The best order of 6 unequal inverse-square repellers on a ring

6 classical particles move on a circle of radius 1: 4 of kind A (charge q = 1), 1 of kind B (charge q = 2) and 1 of kind C (charge q = 9). A pair at chord distance r adds qq′/r². Find the order in the ground state, and enclose its energy E₀.

Bounds, including the cost of other orders, are rounded outwards (lower ones down, upper ones up) after allowing for numerical error, which can move even a round value, and the closest rival's energy is rounded down and its slack up. Percentages come from the printed bounds.

Clusters first. Each pair is best off diametrically opposite, which gives AA 6 × 0.25, AB 4 × 0.5, AC 4 × 2.25, BC 1 × 4.5. So E₀ ≥ 17. The sum of a triple's three such pair energies has the minimum (certified as below) AAA 1.000 (×4), AAB 1.640 (×6), AAC 5.693 (×6), ABC 8.770 (×4). Each pair lies in 4 triples, and dividing the total by 4 gives E₀ ≥ 20.76. The 15 clusters of 4, divided by 6, give 24.44. The 6 clusters of 5, divided by 4, give 28.19.

In a fixed cyclic order a pair's angle θ stays between 0 and 2π, and with r = 2 sin(θ/2) its energy has a second derivative of at least (1/8)qq′. Under shifts δ with Σqδ = 0, the pairs' Taylor terms ½ × (1/8)qq′(δ − δ′)² add up to (15/16)Σqδ², as Σq = 15. So trial angles with net torques G (per radian) bound their whole order by E ≥ E_trial − Σ (4/15)G²/q. Take AABAAC at 0, 43.6, 95.2, 146.8, 190.4, 275.2 degrees. For each later particle, a row gives the distance, the pair energy and the torque on that particle, each calculated from the angles.
A₁ | 0.7427, 1.812723, 4.5321 | 1.4769, 0.916899, 0.8372 | 1.9166, 0.272218, 0.0812 | 1.9918, 0.252071, −0.0229 | 1.3486, 4.948495, −5.4193
A₂ | 0.8705, 2.639552, 5.4602 | 1.5674, 0.40705, 0.3226 | 1.9166, 0.272218, 0.0812 | 1.8006, 2.775811, −1.3419
B₃ | 0.8705, 2.639552, 5.4602 | 1.4769, 0.916899, 0.8372 | 2, 4.5, 0
A₄ | 0.7427, 1.812723, 4.5321 | 1.8006, 2.775811, 1.3419
A₅ | 1.3486, 4.948495, 5.4193
particle | G | slack
A₁ | −0.0083 | 1.8×10⁻⁵
A₂ | 0.01 | 2.7×10⁻⁵
B₃ | 0 | 0
A₄ | −0.01 | 2.7×10⁻⁵
A₅ | 0.0083 | 1.8×10⁻⁵
C₆ | 0 | 0
The rows' pair energies sum to 8.202406 + 6.094631 + 8.056451 + 4.588534 + 4.948495. The minimum for AABAAC is therefore in [31.89042, 31.89052].

trial for AABAAC | lower | upper | gap/E₀
equal spacing | −63 | 38 | 317%
equilibrium rounded to 5° | 31.26 | 31.92 | 2.1%
equilibrium rounded to 1° | 31.800 | 31.894 | 0.29%
equilibrium rounded to 0.1° | 31.890424 | 31.890516 | 0.00029%
Measured from the final upper bound, the cluster bounds leave 47%, 35%, 23% and 12%.

The closest rival, AAABAC, taken at 0, 43, 85, 136, 190, 276, has the torques 0.0456, 0.0721, −0.0732, 0.1767, −0.0631, −0.1581, so it can't go below its energy less its slack, 31.9711 − 0.0094 = 31.9617. Certifying all 3 orders (up to rotation and reflection) at their equilibria, in interval arithmetic, took under 0.01 s.
rank | order | spacings, each to the nearest degree | E, at least
1 | AABAAC | 44, 52, 52, 44, 85, 85 | 31.890512
2 | AAABAC | 43, 42, 51, 54, 86, 84 | 31.9703
3 | AAAABC | 43, 41, 41, 52, 99, 84 | 32.328
The first equilibrium's energy is at most 31.890513. So 31.890512 ≤ E₀ ≤ 31.890513, and the ground state is AABAAC. Any inequivalent order costs at least 0.079 more, about 0.25% of E₀.